Bosons with frustrated hopping on the breathing kagome lattice at filling 1/2

Each site of the infinite breathing kagome lattice (up and down triangles share corners) holds any number of bosons, n = b†b. A site has 2 up bonds and 2 down bonds.
H = Σ_up K_ij + 2 Σ_down K_ij + Σ u_i, with K_ij = b_i†b_j + h.c. and u = 10n(n − 1).
Bound e, the lowest energy per site at mean density ⟨n⟩ = 1/2.

Bounds and percentage ranges are rounded outwards (lower ends down, upper ends up). Gaps and other percentages come from the printed numbers.

Anderson's bound writes H as a sum of overlapping cluster Hamiltonians h, each at least its lowest level. Single bonds need no chemical potential here. Each h conserves N = Σ n, so small N can be diagonalized (levels at or near the minimum are rounded down, to certified floors). For the tail of large N, h is bounded by a sum of one-site floors, since ±K_ij ≤ n_i + n_j.
An up bond has h = K₁₂ + (1/6)(u₁ + u₂). On |0, 2⟩, |1, 1⟩, |2, 0⟩ it is [10/3, √2, 0; √2, 0, √2; 0, √2, 10/3]. For N = 0…2 the lowest levels are 0, −1.0001, −0.937. For whole n the floor is (5/3)n² − (8/3)n ≥ 2n − 3 on each end, so h ≥ 2N − 6, which is at least 0 from N = 3 on.
A down bond has 2 times the h of an up bond.
So e ≥ −1.0001 − 2.0002 ≥ −3.001.

For the star of bonds around a site, let h be 0.53u + 1.12n at the centre, plus the mean of 0.16u + 0.31n + K over its 2 up neighbours, plus the mean of 0.31u + 0.75n + 2K over its 2 down neighbours. For N = 0…7 the lowest levels are 0, −0.908, −1.1971, −1.1966, −0.91, −0.087, 1.366, 3.226. For whole n the floor is 5.3n² − 7.18n ≥ 2n − 3.88 on the centre, 0.8n² − 1.145n ≥ 2n − 3.09 on each of 2 tips and 1.55n² − 2.175n ≥ 2n − 2.625 on each of 2 tips, so h ≥ 2N − 15.31, which is at least 0.69 from N = 8 on. The stars add up to H with u replaced by u + 2.18n, so e ≥ −1.09 − 1.1971 ≥ −2.288.

Trial states bound e from above. The best Gutzwiller product of one-site states that was found has probabilities P(0), P(1), … ≈ 0.506, 0.488, 0.006, <0.001, … with |⟨b⟩| = 0.57; its phases are optimized over a 3-site cell. From its unrounded amplitudes, on-site energy 0.118 and hopping −0.985 give e ≤ −0.867. Products of clusters of 2 sites, holding 1/6 of the up bonds and 1/3 of the down bonds, give −0.903. Those of 3 sites, holding all the down bonds, give −0.954.

In the table, a cluster's bonds first have equal weights within a class, each with its share of its ends. Then each u, n and bond gets its own weight. The chemical potential is optimized for every entry. Sectors up to the listed N are certified one by one. A star's rim is the bonds among its tips. Gaps from the reweighted bounds to −0.954 are relative to T = 1.06, the size of the hopping energy in the cluster product.
clusters | sites | N ≤ | states in the largest sector | e ≥ (equal) | e ≥ (reweighted) | gap | seconds
bonds | 2, 2 | 24 | 25 | −3.001 | −3.001 | 193% | 0.3
pairs of adjacent bonds of one class | 3, 3 | 5 | 21 | −2.460 | −2.459 | 142% | 0.1
triangles | 3, 3 | 5 | 21 | −1.127 | −1.127 | 16% | 0.07
stars | 5 | 8 | 495 | −2.290 | −2.287 | 126% | 0.7
stars with their rims | 5 | 8 | 495 | −1.127 | −1.103 | 14% | 0.6

Once averaged over the lattice's symmetries, a state has the same ⟨n⟩, ⟨u⟩ and ⟨K⟩ throughout each class, and reweighting exploits that. The optimum of the equally weighted stars with their rims has these uncertified averages:
part | averages | its best share of the class's u or K
α: 1 site of degree 4 | ⟨n⟩ = 0.48, ⟨u⟩ = 0.00 | 0.31
β: 2 sites of degree 2 | ⟨n⟩ = 0.51, ⟨u⟩ = 0.15 | 0.22
γ: 2 sites of degree 2 | ⟨n⟩ = 0.51, ⟨u⟩ = 0.15 | 0.47
2 up bonds α–β | ⟨K⟩ = −0.12 | 0.70
2 down bonds α–γ | ⟨K⟩ = −0.12 | 0.68
1 up bond β–β | ⟨K⟩ = −0.98 | 0.30
1 down bond γ–γ | ⟨K⟩ = −0.98 | 0.32
After reweighting, ⟨u⟩ = 0.08 on sites, ⟨K⟩ = −0.39 on up bonds and ⟨K⟩ = −0.40 on down bonds. Leaving the weights of n, of u or of the bonds unoptimized gives −1.109, −1.103 or −1.112. With all weights free, also making equivalent sites agree on every P(n) up to n = 4 adds nothing visible. At the reweighted optimum (−1.103) the 5-site cluster has N = 2 and 3 with weights 0.50 and 0.50, and P(n) ≈ 0.504, 0.492, 0.004, <0.001, … on a site of degree 4, against 0.506, 0.489, 0.005, <0.001, … in the cluster product. Thus −1.103 ≤ e ≤ −0.954, and the Gutzwiller bound is too high by 8.2% to 23% of T.

With the hopping scaled by s, using reweighted stars with their rims:
s | e ≥ | Gutzwiller e ≤ | its largest |⟨b⟩|
1/4 | −0.258 | −0.194 | 0.52
1/2 | −0.529 | −0.403 | 0.54
3/4 | −0.811 | −0.628 | 0.56
5/4 | −1.404 | −1.120 | 0.59
3/2 | −1.714 | −1.387 | 0.60
2 | −2.354 | −1.954 | 0.63
As e is concave in s, the true hopping energy at s = 1 is at least (−2.354 + 0.954)/1 = −1.4 and at most (−0.954 + 0.258)/0.75 = −0.928.